A stack of three layers of electrons and holes

Fermions with the Coulomb interaction fill parallel planes, each with density 1/(πr_s²) and a neutralizing background in that plane, with no tunnelling. In Hartree units, we bound the ground-state energy per particle, ε, for d = 1.5, 4 and 10.

Layer | Height z | Charge | r_s | Flavours | Principal masses
1 | 0 | −1 | 4 | 2 | 5, 45
2 | d | 1 | 3 | 6 | 1, 2
3 | 3d | 1 | 6 | 1 | 2, 18

Bounds on ε are rounded outwards (lower ones down, upper ones up). Gaps and the trial's gain come from the printed numbers.

A layer with ν flavours has kinetic energy at least t = 1/(ν m r_s²), and its Fermi sea has the exchange energy −8/(3π√ν r_s), with m the masses' geometric mean and exchange reduced by the ellipse. From above, each layer is independently a sea, a polarized sea or a crystal (a polarized determinant of Gaussians on a triangular lattice). Let x be its share of the particles.

Layer | Share x | t | Exchange | Best state | Kinetic | Potential
1 | 9/29 | 0.00208 | −0.139 | crystal | 0.0192 | −0.2569
2 | 16/29 | 0.0131 | −0.115 | polarized | 0.0786 | −0.2808
3 | 4/29 | 0.00463 | −0.131 | crystal | 0.0183 | −0.1688
So Σxt = 0.0085 and ε ≤ −0.206.

From below (Onsager, Lieb–Narnhofer), smear each charge of layer i, and its background, over a ball of radius Rᵢ, and let zᵢⱼ be the layers' distances. By Newton's theorem that can only lower repulsion, and leaves attraction alone if Rᵢ + Rⱼ ≤ zᵢⱼ. The smeared energy is positive, once the self-energies 3x/(5R) are added. A sheet's potential is −2πn|z|, so unsmearing the backgrounds costs xᵢ⟨|zᵢⱼ + h − h′| − zᵢⱼ⟩/r_s,j² for each ordered pair of layers, h and h′ being heights in their balls. Within a layer that's 18xR/(35r_s²). For hollow shells 3/5 and 18/35 become 1/2 and 2/3.

d = 1.5 | 1 | 2 | 3
R | 0.65 | 0.85 | 3.85
R/r_s | 0.16 | 0.28 | 0.64
self-energy | 0.2865 | 0.3895 | 0.0215
own background | 0.0065 | 0.0268 | 0.0076
Opposite charges about touch for 1–2 (0.65 + 0.85 ≤ 1.5) and 1–3 (0.65 + 3.85 ≤ 4.5). The overlap 2–3 (0.85 + 3.85 > 3) costs 0.0009. So ε ≥ 0.0085 − 0.6975 − 0.0409 − 0.0009, which certifies −0.731.

d = 4 | 1 | 2 | 3
R | 1.88 | 2.12 | 6.48
R/r_s | 0.47 | 0.71 | 1.1
self-energy | 0.0990 | 0.1561 | 0.0128
own background | 0.0188 | 0.0668 | 0.0128
Opposite charges about touch for 1–2 (1.88 + 2.12 ≤ 4). The overlap 2–3 costs less than 0.0001. So ε ≥ 0.0085 − 0.2679 − 0.0984 − 0.0001, which certifies −0.358.

d = 10 | 1 | 2 | 3
R | 4.3 | 3.2 | 6.5
R/r_s | 1.1 | 1.1 | 1.1
self-energy | 0.0433 | 0.1034 | 0.0127
own background | 0.0429 | 0.1009 | 0.0128
No two layers' balls overlap. So ε ≥ 0.0085 − 0.1594 − 0.1566, which certifies −0.308.

ε ≥ | d = 1.5 | d = 4 | d = 10
equal shells | −0.701 (R = 0.75) | −0.355 (R = 2) | −0.328 (R = 3)
unequal shells | −0.629 | −0.342 | −0.320
unequal balls | −0.731 | −0.358 | −0.308
best gap/0.215, the trial's gain over Σxt | 197% | 63% | 47%